The zero-point energy of springs on a triangle

Each site has a position x and a momentum p = −i∂/∂x. Enclose the lowest eigenvalue E₀ of
  (a) 2H = Σ pᵢ² + x₁² + x₂² + x₃² + (x₁ − x₂)² + (x₁ − x₃)² + (x₂ − x₃)²
  (b) 2H = Σ pᵢ² + 3x₁² + 3x₂² + 3x₃² + (x₁ − x₂)² + (x₁ − x₃)² + (x₂ − x₃)²
  (c) 2H = Σ pᵢ² + x₁² + x₂² + x₃² + 3(x₁ − x₂)² + 3(x₁ − x₃)² + 3(x₂ − x₃)²
  (d) 2H = Σ pᵢ² + x₁² + x₂² + 4x₃² + 4(x₁ − x₂)² + 2(x₁ − x₃)² + 2(x₂ − x₃)²

Bounds are rounded outwards (lower ones down, upper ones up), and the rounded matrix W has its diagonal lowered where the proof needs it. Percentages come from the rounded numbers as printed.

(a) The potential is xᵀKx/2, with K = [[3, −1, −1], [−1, 3, −1], [−1, −1, 3]]. Dropping the springs gives E₀ ≥ 3/2 = 1.5, and a product of Gaussians gives E₀ ≤ ½Σ√Kᵢᵢ = 3√3/2 ≤ 2.5981. The exact answer is ½ tr √K, so let W be a rounded, symmetric √K. With A = ∇ + Wx and R = K − W², 2H = A†·A + ΣWᵢᵢ + xᵀRx. If R is diagonally dominant then R ⪰ 0, and ½ tr W is a lower bound. The energy of the state exp(−xᵀWx/2) exceeds that by ¼ tr(RW⁻¹), which is at most (tr R)/(4w) if W ⪰ w > 0.

Take W = [[1.6, −0.3, −0.3], [−0.3, 1.6, −0.3], [−0.3, −0.3, 1.6]].
Then R = [[0.26, −0.13, −0.13], [−0.13, 0.26, −0.13], [−0.13, −0.13, 0.26]], whose diagonal dominates by 0, 0, 0. So E₀ ≥ 2.4. Gershgorin's discs give w = 1, and E₀ ≤ 2.4 + 0.78/(4·1) = 2.595.

Hence 2.4 ≤ E₀ ≤ 2.595, a gap of 18% of the upper bound on what the springs add (2.595 − 1.5 = 1.095). Numerically (uncertified) E₀ ≈ 2.5000, so the lower bound has 51% of the slack.

(b) Now K = [[5, −1, −1], [−1, 5, −1], [−1, −1, 5]]. Without springs, E₀ ≥ 3√3/2 ≥ 2.5980, and a product of Gaussians gives E₀ ≤ ½Σ√Kᵢᵢ = 3√5/2 ≤ 3.3542.

Take W = [[2.1, −0.2, −0.2], [−0.2, 2.1, −0.2], [−0.2, −0.2, 2.1]].
Then R = [[0.51, −0.2, −0.2], [−0.2, 0.51, −0.2], [−0.2, −0.2, 0.51]], whose diagonal dominates by 0.11, 0.11, 0.11. So E₀ ≥ 3.15. Gershgorin's discs give w = 1.7, and E₀ ≤ 3.15 + 1.53/(4·1.7) = 3.375, which does not improve on the earlier upper bound.

Take W = [[2.2, −0.24, −0.24], [−0.24, 2.2, −0.24], [−0.24, −0.24, 2.2]].
Then R = [[0.0448, −0.0016, −0.0016], [−0.0016, 0.0448, −0.0016], [−0.0016, −0.0016, 0.0448]], whose diagonal dominates by 0.0416, 0.0416, 0.0416. So E₀ ≥ 3.3. Gershgorin's discs give w = 1.72, and E₀ ≤ 3.3 + 0.1344/(4·1.72) = 7137/2150 ≤ 3.3196.

Hence 3.3 ≤ E₀ ≤ 3.3196, a gap of 2.7% of the upper bound on what the springs add (3.3196 − 2.598 = 0.7216). Numerically E₀ ≈ 3.3155, so the lower bound has 79% of the slack.

(c) Now K = [[7, −3, −3], [−3, 7, −3], [−3, −3, 7]]. Without springs, E₀ ≥ 3/2 = 1.5, and a product of Gaussians gives E₀ ≤ ½Σ√Kᵢᵢ = 3√7/2 ≤ 3.9687.

Take W = [[2.4, −0.7, −0.7], [−0.7, 2.4, −0.7], [−0.7, −0.7, 2.4]].
Then R = [[0.26, −0.13, −0.13], [−0.13, 0.26, −0.13], [−0.13, −0.13, 0.26]], whose diagonal dominates by 0, 0, 0. So E₀ ≥ 3.6. Gershgorin's discs give w = 1, and E₀ ≤ 3.6 + 0.78/(4·1) = 3.795.

Hence 3.6 ≤ E₀ ≤ 3.795, a gap of 8.5% of the upper bound on what the springs add (3.795 − 1.5 = 2.295). Numerically E₀ ≈ 3.6623, so the upper bound has 68% of the slack.

(d) Now K = [[7, −4, −2], [−4, 7, −2], [−2, −2, 8]]. Without springs, E₀ ≥ 2, and a product of Gaussians gives E₀ ≤ ½Σ√Kᵢᵢ = √2 + √7 ≤ 4.0600.

Take W = [[2.4, −0.9, −0.5], [−0.9, 2.4, −0.5], [−0.5, −0.5, 2.7]].
Then R = [[0.18, 0.07, 0.1], [0.07, 0.18, 0.1], [0.1, 0.1, 0.21]], whose diagonal dominates by 0.01, 0.01, 0.01. So E₀ ≥ 3.75. Gershgorin's discs give w = 1, and E₀ ≤ 3.75 + 0.57/(4·1) = 3.8925.

Take W = [[2.44, −0.86, −0.46], [−0.86, 2.44, −0.46], [−0.46, −0.46, 2.74]].
Then R = [[0.0952, −0.0148, −0.0128], [−0.0148, 0.0952, −0.0128], [−0.0128, −0.0128, 0.0692]], whose diagonal dominates by 0.0676, 0.0676, 0.0436. So E₀ ≥ 3.81. Gershgorin's discs give w = 1.12, and E₀ ≤ 3.81 + 0.2596/(4·1.12) ≤ 3.8680.

Hence 3.81 ≤ E₀ ≤ 3.8680, a gap of 3.1% of the upper bound on what the springs add (3.868 − 2 = 1.868). Numerically E₀ ≈ 3.8378, so the upper bound has 52% of the slack.